Density-matrix conditions for a 12-site piece of the triangular lattice in the Hubbard model

The sites, with one orbital each, lie on a triangular grid:

         1
   2   3   4   5   6
 7   8       9      10
              11  12

The 16 nearest-neighbour bonds are 2–3–4–5–6, 7–8, 11–12, 1–3, 1–4, 2–7, 2–8, 3–8, 4–9, 5–9, 6–10, 9–11 and 10–12. The Hamiltonian is H = −t Σ hᵢⱼ + U Σ nᵢ↑nᵢ↓, where hᵢⱼ = Σσ (c†ᵢσ cⱼσ + h.c.) hops along a bond. Here t = 1 and U = 12, so energies are in units of t.

We bound E₀, the lowest energy of this finite lattice model with eight electrons and any spin, by minimizing ⟨H⟩ under conditions that every two-electron density matrix obeys. The dual solutions are verified in interval arithmetic.

Bounds are rounded outwards (lower ones down, upper ones up). Gaps, gains and their percentages come from the printed numbers.

The one-electron levels are −3.020, −2.338, −1.581, −1, −0.875, 0.524, 0.763, 1 (twice), 1.573, 1.954 and 2, so eight free electrons close a shell below a gap of 0.125. The best determinant found, with Sᶻ = 1, gives E₀ ≤ −7.330 and a Lanczos vector of spin 1 over 245,025 determinants gives E₀ ≤ −10.212, a correlation energy of 2.882.

Averaged over spin rotations and the four permutations of the sites that preserve H, the one- and two-electron density matrices have 2169 distinct entries, which fix ⟨H⟩ and are tied by ⟨Σnᵢ⟩ = 8 and ⟨c†c(Σnᵢ − 8)⟩ = 0. Condition D asks for ⟨A†A⟩ ≥ 0 for every combination A of products cc, which gives blocks of 78 singlet and 66 triplet pairs. Alone, it lets all 28 electron pairs take the ground state of two electrons with the one-body terms divided by 7. That energy is at least −0.7778 for a singlet and −0.7654 for a triplet, so E₀ ≥ 28×(−0.7778) = −21.7784. This puts 6.38 electrons in one orbital.

Q does the same for c†c†, and G for c†c less a constant, with 144 charge and 144 spin operators. T1 and T2 ask for ⟨A†A + AA†⟩ ≥ 0 with A made of ccc or of c†cc, in which three-electron terms cancel. Here their terms lie on at most two sites or on one of the 22 connected triples. Symmetry splits the blocks further.

conditions | largest block | seconds | E₀ ≥ | gap/correlation energy
DQ | 43 | 5.2 | −14.106 | 135%
DG | 74 | 8.7 | −11.603 | 48%
DQG | 74 | 9.4 | −11.359 | 40%
DQG + T1 | 89 | 13 | −11.111 | 31%
DQG + T2 terms within a bond | 74 | 11 | −11.213 | 35%
DQG + T2 terms on any two sites | 206 | 15 | −10.901 | 24%
DQG + T1 + T2 | 275 | 22 | −10.673 | 16%

The optima found violate the missing conditions by these lowest eigenvalues, for A with a unit vector of coefficients over distinct products of spin orbitals.

optimum | Q (singlet, triplet) | G (charge, spin) | T1 (spin ½, 3/2) | T2 (spin ½, 3/2)
D | −2.8, −2.8 | −8.3, −19 | −2.3, −1.9 | −11, −11
DQ | imposed | −0.28, −0.46 | −0.085, −0.036 | −0.44, −0.46
DG | −0.10, ≥ 0 | imposed | −0.088, −0.0012 | −0.068, −0.023
DQG | imposed | imposed | −0.036, ≥ 0 | −0.051, −0.019
DQG + T1 | imposed | imposed | imposed | −0.045, −0.020

A most violated T2 operator at the DQG optimum has 4%, 74% and 22% of its weight on one, two and three sites. Of the 0.686 that T1 and T2 gain together, T1 alone brings 36% and T2 within bonds 21%. Taking one block out of DQG lowers its unrounded bound by 8.281 for D's singlets, 0.802 for G's spin block, 0.244 for Q's singlets, 0.124 for G's charge block and 0.037 for D's triplets, and by under 0.001 for Q's triplets. Some of the uncertified optimal moments compare with the symmetry-averaged trial state's as follows.

moment | DQ | DQG | all five | trial state
⟨n₁⟩ | 0.650 | 0.700 | 0.718 | 0.719
⟨n₂⟩ | 0.639 | 0.614 | 0.620 | 0.627
⟨n₃⟩ | 0.662 | 0.637 | 0.626 | 0.620
⟨n₄⟩ | 0.684 | 0.658 | 0.668 | 0.674
⟨n₅⟩ | 0.675 | 0.671 | 0.670 | 0.656
⟨n₁↑n₁↓⟩ | 0.001 | 0.004 | 0.008 | 0.010
⟨n₂↑n₂↓⟩ | 0.001 | 0.010 | 0.013 | 0.014
⟨n₃↑n₃↓⟩ | 0.002 | 0.009 | 0.014 | 0.016
⟨n₄↑n₄↓⟩ | 0.003 | 0.012 | 0.017 | 0.019
⟨n₅↑n₅↓⟩ | 0.001 | 0.007 | 0.011 | 0.011
⟨h₁₃⟩ | 0.966 | 0.805 | 0.810 | 0.828
⟨h₁₄⟩ | 0.961 | 0.802 | 0.765 | 0.771
⟨h₂₃⟩ | 0.674 | 0.655 | 0.624 | 0.561
⟨h₂₇⟩ | 1.059 | 0.886 | 0.881 | 0.909
⟨h₂₈⟩ | 1.129 | 0.933 | 0.942 | 0.964
⟨S₁·S₃⟩ | −0.312 | −0.146 | −0.159 | −0.171
⟨S₁·S₄⟩ | −0.323 | −0.174 | −0.175 | −0.197
⟨S₂·S₃⟩ | −0.140 | −0.093 | −0.078 | −0.061
⟨S₂·S₇⟩ | −0.350 | −0.170 | −0.174 | −0.186
natural occupation 3 | 1.921 | 1.585 | 1.590 | 1.553
natural occupation 4 | 0.991 | 0.999 | 0.944 | 0.961
natural occupation 5 | 0.734 | 0.789 | 0.813 | 0.933
natural occupation 6 | 0.075 | 0.215 | 0.216 | 0.241

As U varies, the first three rungs give these lower bounds.

U | best determinant | trial spin | E₀ ≤ | DQ | DG | DQG | last gap/correlation energy
−4 | −22.516 | 0 | −24.169 | −113.630 | −24.595 | −24.529 | 22%
1 | −14.530 | 1 | −14.636 | −15.050 | −14.702 | −14.683 | 44%
2 | −13.322 | 1 | −13.727 | −14.734 | −13.928 | −13.880 | 38%
4 | −11.072 | 1 | −12.402 | −14.436 | −12.936 | −12.826 | 32%
8 | −8.321 | 1 | −10.943 | −14.204 | −12.010 | −11.813 | 33%
16 | −6.898 | 1 | −9.787 | −14.052 | −11.381 | −11.110 | 46%